Sturmian bounds for H₈⁷⁺ as a piece of the triangular lattice

Nuclei 1–8, each of charge 1, are fixed in the xy plane at (0,0), (1,1), (2,0), (3,1), (5,1), (6,0), (7,1) and (8,0), with x in units of 0.25 and y in units of 0.25√3. An electron in ℝ³, at distances r₁, …, r₈ from them, has H = −½Δ − 1/r₁ − … − 1/r₈ in atomic units. We enclose its ground energy E.

Bounds are rounded outwards (lower ones down, upper ones up), and the ratios Mv/v up for E's lower bound and down for its upper one. Gaps and percentages of −E come from the printed bounds.

The point group C₂v makes the sites within {1,8}, {2,7}, {3,6} and {4,5} equivalent. The table gives the distances Rᵢⱼ, the potential of the other charges Zⱼ, and ⟨H⟩ (rounded up) in each nucleus's own 1s orbital. Distances, overlaps and matrices are shown rounded, but used unrounded.
site | to 1 | to 2 | to 3 | to 4 | to 5 | to 6 | to 7 | to 8 | Σ Zⱼ/Rᵢⱼ | 1s energy
1 | 0 | 0.5 | 0.5 | 0.866 | 1.32 | 1.5 | 1.80 | 2 | 7.63 | −5.26
2 | 0.5 | 0 | 0.5 | 0.5 | 1 | 1.32 | 1.5 | 1.80 | 8.98 | −5.64
3 | 0.5 | 0.5 | 0 | 0.5 | 0.866 | 1 | 1.32 | 1.5 | 9.58 | −5.90
4 | 0.866 | 0.5 | 0.5 | 0 | 0.5 | 0.866 | 1 | 1.32 | 10.1 | −6.09
Site 4 gives E ≤ −6.09, and merging all 8 units of charge gives E ≥ −32.

In the inner product of −½Δ + k²/2, k/rᵢ = Σₙ Pᵢₙ/n, where Pᵢₙ projects on the n² Sturmians of shell n about site i (hydrogen orbitals, all with exponent k). So H ≥ −k²/2 exactly when K = Σ ZᵢPᵢₙ/n is at most k (Birman–Schwinger). Past shell N, replacing 1/n by 1/(N+1) raises K and gives a lower bound on E, while replacing it by 0 gives an upper bound. As Σₙ Pᵢₙ = 1, either leaves a finite matrix.

For N = 1, K ≤ 4 + ½Σ ZᵢPᵢ₁, and that sum's nonzero eigenvalues are those of Mᵢⱼ = S(Rᵢⱼ)Zⱼ, with the overlap S(R) = (1+kR)e^(−kR). For a positive v, the top one lies between the least and greatest (Mv)ᵢ/vᵢ (Collatz–Wielandt). At k = 5, S(0.5) = 0.287, S(0.866) = 0.070, S(1) = 0.040, S(1.32) = 0.010, S(1.5) = 0.0047, S(1.80) = 0.0012 and the rest are under 0.0005. Here are M, with its columns summed over equivalent sites, and a v:
M | 1,8 | 2,7 | 3,6 | 4,5 | v | Mv/v
1 | 1.000 | 0.289 | 0.292 | 0.080 | 5 | 1.869
2 | 0.289 | 1.005 | 0.298 | 0.328 | 6 | 1.975
3 | 0.292 | 0.298 | 1.040 | 0.357 | 7 | 1.862
4 | 0.080 | 0.328 | 0.357 | 1.287 | 7 | 1.984
So K ≤ 4 + 1.984/2 ≤ 5, and E ≥ −12.5.
For the upper bound, K ≥ Σ ZᵢPᵢ₁. At k = 3.05, S(0.5) = 0.549, S(0.866) = 0.259, S(1) = 0.192, S(1.32) = 0.089, S(1.5) = 0.057, S(1.80) = 0.027 and S(2) = 0.016. Here are M, with its columns summed over equivalent sites, and a v:
M | 1,8 | 2,7 | 3,6 | 4,5 | v | Mv/v
1 | 1.016 | 0.576 | 0.607 | 0.349 | 7 | 3.171
2 | 0.576 | 1.057 | 0.639 | 0.741 | 9 | 3.121
3 | 0.607 | 0.639 | 1.192 | 0.809 | 10 | 3.081
4 | 0.349 | 0.741 | 0.809 | 1.549 | 11 | 3.113
So K reaches 3.081 ≥ 3.05, and E ≤ −4.65125.

More shells, with k tuned, give these bounds in interval arithmetic. Only functions invariant under C₂v are needed, as the ground state is positive.
N | functions | tail 8/(N+1) | lower | upper | gap/(−E) | time
1 | 4 | 4 | −12.4 | −4.7 | 84% | 30 ms
2 | 16 | 8/3 | −9.84 | −7.10 | 30% | 30 ms
3 | 40 | 2 | −9.34 | −8.40 | 10% | 30 ms
4 | 80 | 8/5 | −9.23 | −8.90 | 3.6% | 40 ms
6 | 224 | 8/7 | −9.179 | −9.116 | 0.69% | 0.1 s
8 | 480 | 8/9 | −9.170 | −9.150 | 0.22% | 0.3 s
12 | 1456 | 8/13 | −9.1662 | −9.1615 | 0.051% | 3.0 s
13 | 1820 | 4/7 | −9.1659 | −9.1622 | 0.040% | 5.8 s
From N = 8 to 13 the gap falls like N^−3.5. The upper bound passes site 4's −6.09 by N = 2. An uncertified Ritz calculation in 380 Gaussians gives −9.1640.

A cut only misprices the weight beyond it. Here, uncertified, are the N = 13 trial state's weights ⟨Pᵢₙ⟩ in percent, the Gaussians' ⟨1/rᵢ⟩ = −∂E/∂Zᵢ, and the same derivative of the N = 2 lower bound.
site | n=1 | 2 | 3 | 4 | 5 | n>5 | ⟨1/rᵢ⟩ | at N=2
1 | 8.4 | 24.1 | 29.5 | 20.2 | 9.8 | 8.0 | 1.08 | 1.42
2 | 19.5 | 33.8 | 25.1 | 12.8 | 4.8 | 4.0 | 1.39 | 1.71
3 | 29.4 | 37.0 | 21.4 | 7.9 | 2.3 | 2.0 | 1.62 | 1.87
4 | 44.0 | 37.5 | 13.6 | 3.1 | 0.9 | 0.9 | 1.92 | 2.07
So ⟨−½Δ⟩ ≈ −9.164 + 2×1.08 + 2×1.39 + 2×1.62 + 2×1.92 ≈ 2.9. Cutting only some sites from 8 shells to 2 drops the lower bound from −9.170 to −9.443 for {1,8} (3.0% of −E), −9.321 for {2,7} (1.6%), −9.254 for {3,6} (0.92%) and −9.205 for {4,5} (0.38%).

Multiplying every length by t, at N = 8, with the nuclear repulsion U ≥ 36.25/t:
t | E | gap/(−E) | E + U at least
0.25 | [−20.113, −20.099] | 0.070% | 124
0.5 | [−14.213, −14.198] | 0.11% | 58.2
0.75 | [−11.104, −11.087] | 0.15% | 37.2
1 | [−9.170, −9.150] | 0.22% | 27.0
1.25 | [−7.842, −7.819] | 0.29% | 21.1
1.5 | [−6.870, −6.843] | 0.39% | 17.2
2 | [−5.537, −5.499] | 0.69% | 12.5
E rises with t (Lieb–Simon), so each row's lower bound holds out to the next, starting from −32 at t = 0. That keeps E + U above hydrogen's −0.5 for all t ≤ 2.